Torsional levels of 2-phenylthiazole

Let φ be the S–C–C–C dihedral angle of 2-phenylthiazole (SMILES c1ccc(-c2nccs2)cc1). In cm⁻¹, on 2π-periodic functions,

H = −F d²/dφ² + V, F = 0.369, V = 561 − 726 cos 2φ + 150 cos 4φ + 16 cos 6φ.

V was fitted to MP2/def2-TZVP energies along a relaxed scan (rms error 2 cm⁻¹), and F to the inverse reduced moment of inertia; the rounded numbers define H. Let E₀ < E₁ < … be the levels whose states are even in φ and have period π. Bound the ground level E₀ and the spacings above it, and find what they prove about the shape of 2-phenylthiazole. All claims are about this model, not about experiment.

Bounds, including derived ones, the tabulated min U and any figure marked "at least" or "at most", are rounded outwards (lower ones down, upper ones up). Percentages come from the printed numbers.

Between 0° and 90°, V peaks at 0° (1.0) and 90° (1421.0). The well at 5° has V = 0.835 and V″ = 142.165, so its harmonic quantum is √(2·0.369·142.165) = 10.243 and its harmonic ground level 5.957.

For any S(φ), Barta's inequality with exp S gives E₀ ≥ min U, where U = V − 0.369(S″ + S′²). A cosine series S makes U a polynomial in cos 2φ, whose minimum is checked by Sturm's theorem.

S = 4 cos 2φ gives U ≈ 549.19 − 720.10 cos 2φ + 161.81 cos 4φ + 16.00 cos 6φ, with the minimum 4.43 at 11°.

S = 16.7 cos 2φ − 3.18 cos 4φ gives a U with the minima 6.558 at 9° and 6.853 at 38°.

S = 9.5506 cos 2φ + 0.0963 cos 4φ − 0.6628 cos 6φ gives a U with the minima 6.8427 at 6° and 6.8445 at 18°.

cosines in S | best min U found | distance to the upper bound 6.868006, relative to the zero-point energy 6.03 | time
1 | 4.4 | 41% | 70 ms
2 | 6.55 | 5.3% | 100 ms
3 | 6.842 | 0.43% | 100 ms
4 | 6.855 | 0.22% | 200 ms
6 | 6.86740 | 0.010% | 500 ms

Excited levels need another argument. Keep cos mφ for even m ≤ M. Within the omitted waves H ≥ 0.369m², and only the first 3 of them couple back, so a finite matrix bounds every level from below. That floor passes E₁ only from m ≈ √(44.35/0.369) = 11.0. The upper ends are Ritz values, and the results after this table use M = 40.

M | E₀ | E₁ | time
8 | [−167, 8] | [7, 107] | 5 ms
16 | [−88, 7] | [6, 45] | 9 ms
24 | [6.86783, 6.86802] | [38.5, 44.4] | 9 ms
32 | [6.868005, 6.868006] | [44.351845, 44.351847] | 10 ms
40 | [6.868005, 6.868006] | [44.351846, 44.351847] | 10 ms

In this table Barta's bound with 4 cosines is passed at M = 24. The lowest harmonic level, 5.957, is too low by at least 0.91.

With E₁ in [44.351846, 44.351847], the spacing E₁ − E₀ is 37.483 to 37.484. The same truncation works in the other sectors, where the bounds are subtracted before rounding. Among sin mφ with even m, the lowest level is 15.873 to 15.874 above E₀. Among cos mφ with odd m, the lowest level is at most 6×10⁻¹⁰ above E₀. Among sin mφ with odd m, the lowest level is 15.873 to 15.874 above E₀. E₀ provably lies above the hump at 0°.

Gaps and ratios use the printed bounds unless stated. Intermediate decimals and uncertified values are each rounded from full precision, but the harmonic levels use the printed ones.